A particle in a polyiamond of 40 triangles

·· ·· ·· ▲A ·· ·· ·· ·· ·· ··
▲B ▼C ▲D ▼E ▲F ▼G ▲H ·· ·· ··
▼I ▲J ▼K ▲L ▼M ▲N ▼O ▲P ▼Q ▲R
▲S ▼T ▲U ▼V ▲W ▼X ▲Y ▼Z ▲a ▼b
▼c ▲d ▼e ▲f ▼g ▲h ▼i ▲j ▼k ··
·· ·· ▲l ▼m ·· ▼n ·· ·· ·· ··

These equilateral triangles of side 1 are joined along their common edges. Bound the lowest eigenvalue λ₁ of the continuum −∇² with hard walls. Which corners limit the accuracy?

Bounds are rounded outwards (lower ones down, upper ones up), and the tabulated levels μ are rounded down. Gaps come from the printed bounds.

The area is 10√3, so Faber–Krahn gives λ₁ ≥ 1.048. Along the three lattice directions, chord lengths ℓ are at most (5, 5, 5) in N, W, X and g; (5, 5, 4) in K, L, M, O, V, Y, f, h and i; (5, 4, 4) in D, E, F, H, J, P, T, U, Z and e. Each chord costs at least π²/ℓ², |∇ψ|² is 2/3 of the three squared derivatives' sum, and no triangle, listed or not, has a smaller Σ1/ℓ² than the first, so λ₁ ≥ (2π²/3)(1/25 + 1/25 + 1/25) ≥ 0.7895.

Crouzeix–Raviart functions are linear on each triangle and match only at edge midpoints. Their lowest level μ obeys μu = 16u − 4s, where s sums u over the other edges of an edge's two triangles. By Collatz–Wielandt, the largest s/u for any positive u on the 50 inner edges bounds μ from below:

edge | u | s | s/u ≤
AE | 25 | 44 + 48 = 92 | 3.680
BC | 12 | 13 + 31 = 44 | 3.667
BI | 13 | 12 + 34 = 46 | 3.539
CD | 31 | 12 + 44 + 58 = 114 | 3.678
DE | 44 | 25 + 31 + 58 + 48 = 162 | 3.682
DK | 58 | 31 + 44 + 60 + 81 = 216 | 3.725
EF | 48 | 25 + 44 + 38 + 70 = 177 | 3.688
FG | 38 | 48 + 70 + 21 = 139 | 3.658
FM | 70 | 48 + 38 + 89 + 86 = 261 | 3.729
GH | 21 | 38 + 39 = 77 | 3.667
HO | 39 | 21 + 72 + 52 = 145 | 3.718
IJ | 34 | 13 + 60 + 51 = 124 | 3.648
JK | 60 | 58 + 34 + 51 + 81 = 224 | 3.734
JT | 51 | 34 + 60 + 34 + 62 = 190 | 3.726
KL | 81 | 58 + 60 + 89 + 94 = 301 | 3.717
LM | 89 | 70 + 81 + 94 + 86 = 331 | 3.720
LV | 94 | 81 + 89 + 84 + 95 = 349 | 3.713
MN | 86 | 70 + 89 + 72 + 90 = 321 | 3.733
NO | 72 | 39 + 86 + 90 + 52 = 267 | 3.709
NX | 90 | 86 + 72 + 94 + 83 = 335 | 3.723
OP | 52 | 39 + 72 + 31 + 51 = 193 | 3.712
PQ | 31 | 52 + 51 + 11 = 114 | 3.678
PZ | 51 | 52 + 31 + 64 + 42 = 189 | 3.706
QR | 11 | 31 + 9 = 40 | 3.637
Rb | 9 | 11 + 20 = 31 | 3.445
ST | 34 | 51 + 13 + 62 = 126 | 3.706
Sc | 13 | 34 + 13 = 47 | 3.616
TU | 62 | 51 + 34 + 84 + 62 = 231 | 3.726
UV | 84 | 94 + 62 + 62 + 95 = 313 | 3.727
Ue | 62 | 62 + 84 + 34 + 51 = 231 | 3.726
VW | 95 | 94 + 84 + 94 + 83 = 355 | 3.737
WX | 94 | 90 + 95 + 83 + 83 = 351 | 3.735
Wg | 83 | 95 + 94 + 61 + 60 = 310 | 3.735
XY | 83 | 90 + 94 + 64 + 62 = 310 | 3.735
YZ | 64 | 51 + 83 + 62 + 42 = 238 | 3.719
Yi | 62 | 83 + 64 + 50 + 34 = 231 | 3.726
Za | 42 | 51 + 64 + 20 + 21 = 156 | 3.715
ab | 20 | 9 + 42 + 21 = 72 | 3.600
ak | 21 | 42 + 20 + 15 = 77 | 3.667
cd | 13 | 13 + 34 = 47 | 3.616
de | 34 | 62 + 13 + 51 = 126 | 3.706
ef | 51 | 62 + 34 + 61 + 33 = 190 | 3.726
fg | 61 | 83 + 51 + 33 + 60 = 227 | 3.722
fm | 33 | 51 + 61 + 9 = 121 | 3.667
gh | 60 | 83 + 61 + 50 + 30 = 224 | 3.734
hi | 50 | 62 + 60 + 30 + 34 = 186 | 3.720
hn | 30 | 60 + 50 = 110 | 3.667
ij | 34 | 62 + 50 + 15 = 127 | 3.736
jk | 15 | 21 + 34 = 55 | 3.667
lm | 9 | 33 | 3.667

So μ ≥ 16 − 4×71/19 = 20/19, from VW. Liu's bound 1/λ₁ ≤ 1/μ + (0.1893h)² allows for what such functions miss on triangles of side h. With h = 1 it gives λ₁ ≥ 1.014. From above, take a continuous piecewise linear ψ with these values on the lattice with h = 1/2, where dots lie on the wall:

                 ·
               ·   ·
     ·   ·   ·   3   ·   ·   ·
   ·   3   5   7   8   7   5   ·
 ·   3   7  11  13  14  12   7   ·   ·   ·
   ·   5  11  16  18  17  14   9   5   2   ·
     ·   9  15  19  20  18  15  10   6   2   ·
   ·   6  12  16  19  19  16  13   8   4   ·
 ·   3   7  11  14  15  14  12   8   4   ·
   ·   3   5   8   9   9   8   6   3   ·
     ·   ·   ·   3   ·   3   ·   ·   ·
           ·   1   ·   ·   ·
         ·   ·   ·       ·

With Σψ² = 7115 and Σψψ′ = 19597 over neighbouring pairs, λ₁ ≤ 32(21345 − 19597)/(21345 + 19597) ≤ 1.367. On finer meshes, the same two methods give:

h | edges | μ | lower | upper | gap/upper | time
1/2 | 220 | 1.2182 | 1.205 | 1.356 | 11% | 10 ms
1/4 | 920 | 1.255 | 1.251 | 1.305 | 4.1% | 20 ms
1/8 | 3760 | 1.269 | 1.268 | 1.288 | 1.6% | 50 ms
1/16 | 15200 | 1.27435 | 1.2741 | 1.2815 | 0.58% | 0.6 s (also bounding λ₂ to λ₅)

The finest mesh also proves λ₂ ≥ ρ = 2.72. For a normalized trial state u of energy Λ < ρ and a field σ with div σ = −Λu, let η² = ∫|σ − ∇u|². Lehmann–Goerisch gives 1/λ₁ ≤ 1/Λ + ρη²/(Λ²(ρ − Λ)).

degree | triangles | η² | lower | upper Λ | gap/upper | time
2 | 160 | 0.0135 | 1.262 | 1.288 | 2.0% | 10 ms
4 | 160 | 0.00316 | 1.2738 | 1.2798 | 0.47% | 20 ms
2 | 316, graded | 0.0019 | 1.2759 | 1.2795 | 0.28% | 20 ms
4 | 472, graded | 1.53×10⁻⁵ | 1.277763 | 1.2777928 | 0.0023% | 60 ms

At a corner of angle θ, ψ grows as r to the power 180°/θ. With degree 4 and no grading, the small triangles that touch singular corners hold these shares of η²:

corner shared by | angle | exponent | share
fghmn | 300° | 3/5 | 48.6%
deflm | 300° | 3/5 | 22.2%
HOPQ | 240° | 3/4 | 7.5%
IJST | 240° | 3/4 | 6.7%
AEFG | 240° | 3/4 | 5.3%
hijn | 240° | 3/4 | 5.2%
ACDE | 240° | 3/4 | 4.0%
the other nine together | – | – | 0.2%

The rest of the mesh holds 0.3%.